Several small T2′ blocks in place of one large one

Example 1: vinyl bromide with its H4–C1–C2–Br dihedral at 0°, in the valence orbitals of 6-31G

Vinyl bromide (C₂H₃Br, SMILES C=CBr, with its heavy atoms numbered from the left), with its H4–C1–C2–Br dihedral at 0°. Its nuclei are fixed at these points, in Å:
C1 −0.298 0.307 −2.077
C2 −0.229 −0.525 −1.059
Br 0.119 0.046 0.714
H4 −0.16 1.368 −1.963
H5 −0.498 −0.058 −3.07
H6 −0.361 −1.593 −1.133
We keep 18 electrons in 15 localized RHF/6-31G valence orbitals, freeze 32 core electrons and leave out everything beyond the span of the intrinsic atomic orbitals (built on a minimal ANO-RCC basis). Filled in Hartree–Fock: 1 = σ(C1–C2), 2 = π(C1–C2), 3 = σ(C1–H4), 4 = σ(C1–H5), 5 = σ(C2–Br), 6 = σ(C2–H6), 7 = s(Br), 8 = p(Br), 9 = p′(Br). Empty: 10 = σ*(C1–C2), 11 = π*(C1–C2), 12 = σ*(C1–H4), 13 = σ*(C1–H5), 14 = σ*(C2–Br), 15 = σ*(C2–H6).

H is the Hamiltonian in these orbitals, defined by its integrals rounded to doubles, and E₀ is its lowest singlet energy, in this finite basis and not the continuum. Energies are in millihartree, measured from the Hartree–Fock energy, rounded to −2649.46843 hartree. Hartree–Fock means the solution that our iterations reach, which need not be the lowest. Bounds are proved, rounding errors included, and other numbers are only computed. The bounds are rounded outwards, and the windows between them come from the printed numbers. A solve can stop short of its optimum, usually by under 0.1 millihartree, so two solves of the same program can differ slightly.

A lower bound L comes from a semidefinite program that writes H − L as a sum of squares, plus terms that vanish at this electron number and spin. The P, Q and G conditions supply the squares O†O in which O is a sum of terms a_p a_q (P), of terms a†_p a†_q (Q), or of terms a†_p a_q and a constant (G). The T2′ condition supplies (C + u)†(C + u) + (C + v)(C + v)†, whose three-body parts cancel. Here C is a sum of cubic terms a†_p a_q a_r, and u and v are sums of single annihilators. We use the doublet part of T2′, in which C has spin ½ and is a sum of terms E_pq a_r, where E_pq = a†_p↑ a_q↑ + a†_p↓ a_q↓. The dual program minimizes the energy over one- and two-electron density matrices that give the vanishing terms a zero mean and no allowed square a negative one. No real state need have these relaxed density matrices. A square's mean is a quadratic form in its coefficients, so each condition says that this form's matrix has no negative eigenvalue. To write it, we normal-order the terms with respect to Hartree–Fock, and count distinct products of spin-orbital operators as orthonormal.

An upper bound comes from a trial state, for which we try two or more choices of orbitals and starting point, suggested by a rough solve with T2′, and keep the most promising. Apart from the bound, we compute the state's second-order perturbation correction, from a random sample of its terms if there are too many to sum.

A selected-CI trial state of about 400,000 determinants in localized orbitals gives E₀ ≤ −151.6, and second-order perturbation theory would lower its energy by less than 0.01. P, Q and G give E₀ ≥ −194.9, so the window between the bounds is 43.3 wide.

The whole T2′ matrix has rows for 15³ = 3375 index triples pqr. It gives E₀ ≥ −152.7, a window of 1.1. Diagonalizing a matrix costs the cube of its size, so it can be cheaper to impose positivity on several smaller blocks of it, which may overlap. Each C then holds the triples of one block, with u and v ranging over all orbitals. We count the cost as the sum of the cubes of the blocks' sizes, relative to 3375³. Some blocks are built from these groups of orbitals. A group's change in occupation is the sum of |occupation − Hartree–Fock occupation| over its orbitals.
group | orbitals | change in occupation in the trial state
σ(C1–C2) | 1, 10 | 0.039
π(C1–C2) | 2, 11 | 0.167
σ(C1–H4) | 3, 12 | 0.044
σ(C1–H5) | 4, 13 | 0.044
σ(C2–Br) | 5, 14 | 0.071
σ(C2–H6) | 6, 15 | 0.045
filled(Br) | 7–9 | 0.009

We first compare some ways to form the blocks. For each block we give its number of triples, and its lowest eigenvalue at the relaxed density matrices of P, Q and G. Eigenvalues are in thousandths. A negative eigenvalue is a violation, and any above −0.05 is shown as 0. In a pattern such as o†oe, the letters say whether p, q and r are occupied (o) or empty (e) in Hartree–Fock, with q and r in either order, and ∗ is any orbital.

(a) One block for each group, holding the triples with p in that group.
σ(C1–C2): 450, −8.5; π(C1–C2): 450, −11.8; σ(C1–H4): 450, −9.6; σ(C1–H5): 450, −9.7; σ(C2–Br): 450, −9.5; σ(C2–H6): 450, −9.9; filled(Br): 675, −0.7.
The cost is 0.022, and E₀ ≥ −176.1, a window of 24.5.

(b) One block for each group, holding the triples with q or r in that group.
σ(C1–C2): 840, −14.6; π(C1–C2): 840, −20.3; σ(C1–H4): 840, −13.4; σ(C1–H5): 840, −13.6; σ(C2–Br): 840, −12.8; σ(C2–H6): 840, −14.2; filled(Br): 1215, −1.7.
The cost is 0.14, and E₀ ≥ −165.9, a window of 14.3.

(c) One block for each group, holding the triples with any index in that group.
σ(C1–C2): 1178, −16.8; π(C1–C2): 1178, −24.2; σ(C1–H4): 1178, −14.4; σ(C1–H5): 1178, −14.5; σ(C2–Br): 1178, −14.4; σ(C2–H6): 1178, −15.3; filled(Br): 1647, −1.8.
The cost is 0.37, and E₀ ≥ −161.6, a window of 10.0.

(d) One block for each group, holding the triples with at least two indices in that group.
σ(C1–C2): 164, −5.1; π(C1–C2): 164, −8.9; σ(C1–H4): 164, −5.6; σ(C1–H5): 164, −5.6; σ(C2–Br): 164, −5.0; σ(C2–H6): 164, −5.9; filled(Br): 351, 0.
The cost is 0.0018, and E₀ ≥ −186.4, a window of 34.8.

(e) One block for each group, holding the triples with one of q and r in that group and the other occupied.
σ(C1–C2): 525, −7.9; π(C1–C2): 525, −12.4; σ(C1–H4): 525, −9.5; σ(C1–H5): 525, −9.6; σ(C2–Br): 525, −9.6; σ(C2–H6): 525, −9.9; filled(Br): 675, −0.3.
The cost is 0.031, and E₀ ≥ −176.3, a window of 24.7.

(f) One block for each pattern of occupied and empty orbitals.
o†oo: 729, −5.4; o†oe: 972, −8.5; o†ee: 324, −16.2; e†oo: 486, −14.3; e†oe: 648, −8.5; e†ee: 216, −3.9.
The cost is 0.045, and E₀ ≥ −167.5, a window of 15.9.

Of those with at least four blocks and a cost under 0.2, (b) is the best, so we start from it and merge blocks. Each round tries several pairs, and keeps the merger that gains most. The tables give the merged block's lowest and fifth-lowest eigenvalues, at the relaxed density matrices before the merger. A round's candidates are the mergers that keep the cost under 0.8. If there are more than ten, we find the five lowest eigenvalues for each, and try the seven with the lowest sum and three others at random. We stop once we have 96% of the whole matrix's gain, or when a round has fewer than two candidates.

Round 1, with the blocks B1 = σ(C1–C2), B2 = π(C1–C2), B3 = σ(C1–H4), B4 = σ(C1–H5), B5 = σ(C2–Br), B6 = σ(C2–H6) and B7 = filled(Br). We try 10 of the 21 candidates.
merger | triples | lowest eigenvalue | fifth
B1+B2 | 1560 | −2.2 | −1.0
B1+B4 | 1560 | −1.3 | −0.5
B1+B5 | 1560 | −1.8 | −0.6
B2+B3 | 1560 | −2.1 | −0.9
B2+B4 | 1560 | −2.3 | −0.9
B2+B5 | 1560 | −2.5 | −1.1
B2+B6 | 1560 | −2.3 | −1.1
B4+B6 | 1560 | −1.1 | −0.4
B4+B7 | 1875 | −0.4 | −0.2
B5+B6 | 1560 | −1.7 | −0.8
Gains (here and below, from the unrounded bounds), largest first: B1+B5 2.0, B1+B2 1.8, B1+B4 1.8, B5+B6 1.8, B2+B6 1.7, B2+B4 1.6, B2+B5 1.6, B2+B3 1.5, B4+B6 0.68, B4+B7 0.16.
With B1+B5 the cost is 0.21, and E₀ ≥ −163.9, a window of 12.3.

Round 2, with the blocks B1 = σ(C1–C2) + σ(C2–Br), B2 = π(C1–C2), B3 = σ(C1–H4), B4 = σ(C1–H5), B5 = σ(C2–H6) and B6 = filled(Br). We try 10 of the 15 candidates.
merger | triples | lowest eigenvalue | fifth
B1+B2 | 2160 | −2.6 | −1.5
B1+B3 | 2160 | −1.7 | −0.8
B1+B4 | 2160 | −1.8 | −1.0
B1+B5 | 2160 | −1.9 | −0.8
B1+B6 | 2415 | −0.7 | −0.3
B2+B3 | 1560 | −2.0 | −0.7
B2+B4 | 1560 | −2.1 | −0.7
B2+B5 | 1560 | −2.0 | −0.8
B3+B5 | 1560 | −1.0 | −0.3
B3+B6 | 1875 | −0.3 | −0.1
Gains, largest first: B1+B2 2.9, B1+B5 2.9, B1+B3 2.4, B1+B4 2.4, B2+B3 1.4, B2+B4 1.4, B2+B5 1.4, B3+B5 0.69, B1+B6 0.53, B3+B6 0.12.
With B1+B2 the cost is 0.36, and E₀ ≥ −161.0, a window of 9.4.

Round 3, with the blocks B1 = σ(C1–C2) + π(C1–C2) + σ(C2–Br), B2 = σ(C1–H4), B3 = σ(C1–H5), B4 = σ(C2–H6) and B5 = filled(Br).
merger | triples | lowest eigenvalue | fifth
B1+B2 | 2640 | −2.4 | −1.0
B1+B3 | 2640 | −2.5 | −1.0
B1+B4 | 2640 | −2.3 | −1.1
B1+B5 | 2835 | −0.5 | −0.2
B2+B3 | 1560 | −1.2 | −0.5
B2+B4 | 1560 | −0.8 | −0.2
B2+B5 | 1875 | −0.2 | 0
B3+B4 | 1560 | −0.9 | −0.2
B3+B5 | 1875 | −0.2 | 0
B4+B5 | 1875 | −0.3 | −0.1
Gains, largest first: B1+B2 3.2, B1+B3 3.2, B1+B4 3.1, B2+B3 1.5, B2+B4 0.64, B3+B4 0.56, B1+B5 0.42, B4+B5 0.14, B3+B5 0.09, B2+B5 0.08.
With B1+B2 the cost is 0.56, and E₀ ≥ −157.8, a window of 6.2.

Round 4, with the blocks B1 = σ(C1–C2) + π(C1–C2) + σ(C1–H4) + σ(C2–Br), B2 = σ(C1–H5), B3 = σ(C2–H6) and B4 = filled(Br).
merger | triples | lowest eigenvalue | fifth
B1+B2 | 3000 | −2.0 | −0.9
B1+B3 | 3000 | −1.9 | −0.9
B2+B3 | 1560 | −0.7 | −0.2
B2+B4 | 1875 | −0.2 | 0
B3+B4 | 1875 | −0.2 | −0.1
Gains, largest first: B1+B2 2.9, B1+B3 2.9, B2+B3 0.49, B3+B4 0.12, B2+B4 0.08.
With B1+B2 the cost is 0.76, and E₀ ≥ −154.9, a window of 3.3.

Leaving aside the mergers that we didn't keep, the choices that nothing as cheap beats are, in order of cost, (d), (a), (f), (b), round 1, round 2, round 3, round 4 and the whole matrix, whose cost is 1.

Example 2: acetylene beside beryllium dihydride, 2.20 Å apart (singlet), in the valence orbitals of 6-31G

The definitions and methods carry over from above, with every symbol now referring to this example.

Acetylene beside beryllium dihydride, stacked in parallel 2.20 Å apart (atoms 1 to 4 are the first one's). Its nuclei are fixed at these points, in Å:
C1 0 0.597 −0.66
C2 0 −0.597 −0.66
H3 0 1.647 −0.66
H4 0 −1.647 −0.66
Be 0 0 1.54
H6 0 −1.279 1.54
H7 0 1.279 1.54
We keep 14 electrons in 16 localized RHF/6-31G valence orbitals, freeze 6 core electrons and leave out everything beyond the span of the intrinsic atomic orbitals (built on a minimal ANO-RCC basis, with the valence p shell on Be). Filled in Hartree–Fock: 1 = σ(C1–C2), 2 = π(C1–C2), 3 = πx(C1–C2), 4 = σ(C1–H3), 5 = σ(C2–H4), 6 = σ(Be–H6), 7 = σ(Be–H7). Empty: 8 = σ*(C1–C2), 9 = π*(C1–C2), 10 = πx*(C1–C2), 11 = σ*(C1–H3), 12 = σ*(C2–H4), 13 = px(Be), 14 = pz(Be), 15 = σ*(Be–H6), 16 = σ*(Be–H7).

Energies are in millihartree, measured from the Hartree–Fock energy, rounded to −92.53496 hartree.

A selected-CI trial state of about 500,000 determinants in localized orbitals gives E₀ ≤ −179.8, and second-order perturbation theory would lower its energy by 0.03. P, Q and G give E₀ ≥ −225.9, so the window between the bounds is 46.1 wide.

The whole T2′ matrix has rows for 16³ = 4096 index triples pqr. It gives E₀ ≥ −181.6, a window of 1.8. We count the cost as the sum of the cubes of the blocks' sizes, relative to 4096³. Some blocks are built from these groups of orbitals.
group | orbitals | change in occupation in the trial state
σ(C1–C2) | 1, 8 | 0.034
π(C1–C2) | 2, 3, 9, 10 | 0.267
C–H bonds | 4, 5, 11, 12 | 0.085
Be–H bonds | 6, 7, 15, 16 | 0.085
empty(Be) | 13, 14 | 0.017

(a) One block for each group, holding the triples with p in that group.
σ(C1–C2): 512, −6.1; π(C1–C2): 1024, −11.4; C–H bonds: 1024, −11.1; Be–H bonds: 1024, −12.8; empty(Be): 512, −4.1.
The cost is 0.051, and E₀ ≥ −205.6, a window of 25.8.

(b) One block for each group, holding the triples with q or r in that group.
σ(C1–C2): 960, −12.8; π(C1–C2): 1792, −26.7; C–H bonds: 1792, −16.1; Be–H bonds: 1792, −17.5; empty(Be): 960, −6.2.
The cost is 0.28, and E₀ ≥ −194.2, a window of 14.4.

(c) One block for each group, holding the triples with p and at least one of q and r in that group.
σ(C1–C2): 120, −1.0; π(C1–C2): 448, −8.4; C–H bonds: 448, −7.1; Be–H bonds: 448, −9.0; empty(Be): 120, −3.0.
The cost is 0.0040, and E₀ ≥ −217.7, a window of 37.9.

(d) One block for each group, holding the triples with one of q and r in that group and the other occupied.
σ(C1–C2): 432, −6.8; π(C1–C2): 832, −19.4; C–H bonds: 832, −10.1; Be–H bonds: 832, −10.7; empty(Be): 448, −4.0.
The cost is 0.028, and E₀ ≥ −206.8, a window of 27.0.

(e) One block for each number of occupied orbitals among q and r.
∗†oo: 784, −18.8; ∗†oe: 2016, −10.7; ∗†ee: 1296, −16.6.
The cost is 0.16, and E₀ ≥ −192.6, a window of 12.8.

Of those with at least four blocks and a cost under 0.2, (a) is the best, so we start from it and merge blocks.

Round 1, with the blocks B1 = σ(C1–C2), B2 = π(C1–C2), B3 = C–H bonds, B4 = Be–H bonds and B5 = empty(Be).
merger | triples | lowest eigenvalue | fifth
B1+B2 | 1536 | −2.9 | −1.9
B1+B3 | 1536 | −2.6 | −2.0
B1+B4 | 1536 | −2.5 | −1.2
B1+B5 | 1024 | −1.9 | −0.9
B2+B3 | 2048 | −5.0 | −3.2
B2+B4 | 2048 | −5.8 | −3.8
B2+B5 | 1536 | −4.2 | −2.7
B3+B4 | 2048 | −5.0 | −2.2
B3+B5 | 1536 | −2.5 | −1.4
B4+B5 | 1536 | −2.9 | −1.7
Gains (here and below, from the unrounded bounds), largest first: B2+B3 8.5, B1+B2 4.7, B1+B3 4.4, B2+B4 3.8, B2+B5 2.8, B3+B4 2.4, B4+B5 2.4, B3+B5 1.4, B1+B4 0.96, B1+B5 0.51.
With B2+B3 the cost is 0.14, and E₀ ≥ −197.1, a window of 17.3.

Round 2, with the blocks B1 = σ(C1–C2), B2 = π(C1–C2) + C–H bonds, B3 = Be–H bonds and B4 = empty(Be).
merger | triples | lowest eigenvalue | fifth
B1+B2 | 2560 | −3.6 | −2.4
B1+B3 | 1536 | −2.4 | −1.2
B1+B4 | 1024 | −1.4 | −0.8
B2+B3 | 3072 | −7.7 | −5.2
B2+B4 | 2560 | −4.0 | −2.4
B3+B4 | 1536 | −2.3 | −1.5
Gains, largest first: B1+B2 8.2, B2+B3 5.9, B2+B4 3.5, B3+B4 1.7, B1+B3 0.77, B1+B4 0.25.
With B1+B2 the cost is 0.26, and E₀ ≥ −188.9, a window of 9.1.

Round 3, with the blocks B1 = σ(C1–C2) + π(C1–C2) + C–H bonds, B2 = Be–H bonds and B3 = empty(Be).
merger | triples | lowest eigenvalue | fifth
B1+B2 | 3584 | −8.2 | −5.8
B1+B3 | 3072 | −4.4 | −2.8
B2+B3 | 1536 | −2.2 | −1.1
Gains, largest first: B1+B2 6.1, B1+B3 3.6, B2+B3 1.1.
With B1+B2 the cost is 0.67, and E₀ ≥ −182.9, a window of 3.1.

Leaving aside the mergers that we didn't keep, the choices that nothing as cheap beats are, in order of cost, (c), (d), (a), round 1, (e), round 2, round 3 and the whole matrix, whose cost is 1.

Example 3: [CH₂=CH···H···AlH₂]⁺ with H1 1.12 Å from C2 and 2.25 Å from Al (singlet), in the valence orbitals of 6-31G

The definitions and methods carry over from above, with every symbol now referring to this example.

The reacting complex [CH₂=CH···H···AlH₂]⁺, with H1 1.12 Å from C2 and 2.25 Å from Al, in a straight line. Its nuclei are fixed at these points, in Å:
H1 −0.344 −0.333 0
C2 −0.517 −1.439 0
C3 0.477 −2.301 0
H4 −1.548 −1.756 0
H5 0.31 −3.366 0
H6 1.508 −1.985 0
Al 0.005 1.89 0
H8 −1.203 2.866 0
H9 1.454 2.449 0
We keep 16 electrons in 18 localized RHF/6-31G valence orbitals, freeze 14 core electrons and leave out everything beyond the span of the intrinsic atomic orbitals (built on a minimal ANO-RCC basis). Filled in Hartree–Fock: 1 = σ(H1–C2), 2 = σ(C2–C3), 3 = πz(C2–C3), 4 = σ(C2–H4), 5 = σ(C3–H5), 6 = σ(C3–H6), 7 = σ(Al–H8), 8 = σ(Al–H9). Empty: 9 = σ*(H1–C2), 10 = σ*(C2–C3), 11 = πz*(C2–C3), 12 = σ*(C2–H4), 13 = σ*(C3–H5), 14 = σ*(C3–H6), 15 = pz(Al), 16 = p(Al), 17 = σ*(Al–H8), 18 = σ*(Al–H9).

Energies are in millihartree, measured from the Hartree–Fock energy, rounded to −320.72857 hartree.

A selected-CI trial state of about 1 million determinants in localized orbitals gives E₀ ≤ −185.7, and second-order perturbation theory would lower its energy by 0.05. P, Q and G give E₀ ≥ −244.9, so the window between the bounds is 59.2 wide.

The whole T2′ matrix has rows for 18³ = 5832 index triples pqr. It gives E₀ ≥ −187.2, a window of 1.5. We count the cost as the sum of the cubes of the blocks' sizes, relative to 5832³. Some blocks are built from these groups of orbitals.
group | orbitals | change in occupation in the trial state
C–H bonds | 1, 4–6, 9, 12–14 | 0.180
σ(C2–C3) | 2, 10 | 0.039
πz(C2–C3) | 3, 11 | 0.162
Al–H bonds | 7, 8, 17, 18 | 0.158
empty(Al) | 15, 16 | 0.020

(a) One block for each group, holding the triples with p in that group.
C–H bonds: 2592, −19.0; σ(C2–C3): 648, −9.9; πz(C2–C3): 648, −12.6; Al–H bonds: 1296, −18.0; empty(Al): 648, −4.5.
The cost is 0.10, and E₀ ≥ −210.1, a window of 24.4.

(b) One block for each group, holding the triples with p and at least one of q and r in that group.
C–H bonds: 1792, −14.9; σ(C2–C3): 136, −3.2; πz(C2–C3): 136, −6.9; Al–H bonds: 512, −15.0; empty(Al): 136, −3.4.
The cost is 0.030, and E₀ ≥ −221.4, a window of 35.7.

(c) One block for each group, holding the triples with both q and r in that group.
C–H bonds: 1152, −12.9; σ(C2–C3): 72, −2.7; πz(C2–C3): 72, −11.1; Al–H bonds: 288, −12.0; empty(Al): 72, 0.
The cost is 0.0078, and E₀ ≥ −226.5, a window of 40.8.

(d) One block for each group, holding the triples with one of q and r in that group and the other occupied.
C–H bonds: 2016, −17.6; σ(C2–C3): 558, −10.2; πz(C2–C3): 558, −24.3; Al–H bonds: 1080, −13.2; empty(Al): 576, −3.7.
The cost is 0.050, and E₀ ≥ −210.5, a window of 24.8.

(e) One block for each pattern of occupied and empty orbitals.
o†oo: 512, −5.8; o†oe: 1280, −9.6; o†ee: 800, −20.4; e†oo: 640, −17.9; e†oe: 1600, −11.9; e†ee: 1000, −6.3.
The cost is 0.041, and E₀ ≥ −211.0, a window of 25.3.

(f) One block for occupied p and one for empty p.
o†∗∗: 2592, −31.1; e†∗∗: 3240, −32.2.
The cost is 0.26, and E₀ ≥ −195.9, a window of 10.2.

Of those with at least four blocks and a cost under 0.2, (a) is the best, so we start from it and merge blocks.

Round 1, with the blocks B1 = C–H bonds, B2 = σ(C2–C3), B3 = πz(C2–C3), B4 = Al–H bonds and B5 = empty(Al).
merger | triples | lowest eigenvalue | fifth
B1+B2 | 3240 | −2.9 | −2.6
B1+B3 | 3240 | −6.0 | −3.5
B1+B4 | 3888 | −9.9 | −5.3
B1+B5 | 3240 | −5.3 | −2.6
B2+B3 | 1296 | −2.1 | −1.4
B2+B4 | 1944 | −4.2 | −1.1
B2+B5 | 1296 | −1.4 | −0.7
B3+B4 | 1944 | −4.9 | −2.4
B3+B5 | 1296 | −5.6 | −2.2
B4+B5 | 1944 | −3.5 | −2.1
Gains (here and below, from the unrounded bounds), largest first: B1+B3 9.2, B1+B2 7.4, B1+B4 3.6, B1+B5 3.1, B4+B5 2.5, B2+B3 1.6, B3+B4 0.63, B3+B5 0.44, B2+B4 0.41, B2+B5 0.21.
With B1+B3 the cost is 0.19, and E₀ ≥ −200.9, a window of 15.2.

Round 2, with the blocks B1 = C–H bonds + πz(C2–C3), B2 = σ(C2–C3), B3 = Al–H bonds and B4 = empty(Al).
merger | triples | lowest eigenvalue | fifth
B1+B2 | 3888 | −3.4 | −1.9
B1+B3 | 4536 | −13.3 | −5.7
B1+B4 | 3888 | −3.8 | −2.5
B2+B3 | 1944 | −4.6 | −1.2
B2+B4 | 1296 | −0.9 | −0.3
B3+B4 | 1944 | −2.8 | −1.3
Gains, largest first: B1+B2 8.7, B1+B3 3.5, B1+B4 2.6, B3+B4 1.8, B2+B3 0.29, B2+B4 0.07.
With B1+B2 the cost is 0.31, and E₀ ≥ −192.2, a window of 6.5.

Round 3, with the blocks B1 = C–H bonds + σ(C2–C3) + πz(C2–C3), B2 = Al–H bonds and B3 = empty(Al).
merger | triples | lowest eigenvalue | fifth
B1+B2 | 5184 | −10.2 | −4.7
B1+B3 | 4536 | −2.9 | −2.0
B2+B3 | 1944 | −2.3 | −0.8
Gains, largest first: B1+B2 3.2, B1+B3 2.7, B2+B3 1.3.
With B1+B2 the cost is 0.70, and E₀ ≥ −189.0, a window of 3.3.

Leaving aside the mergers that we didn't keep, the choices that nothing as cheap beats are, in order of cost, (c), (b), (e), (d), (a), round 1, (f), round 2, round 3 and the whole matrix, whose cost is 1.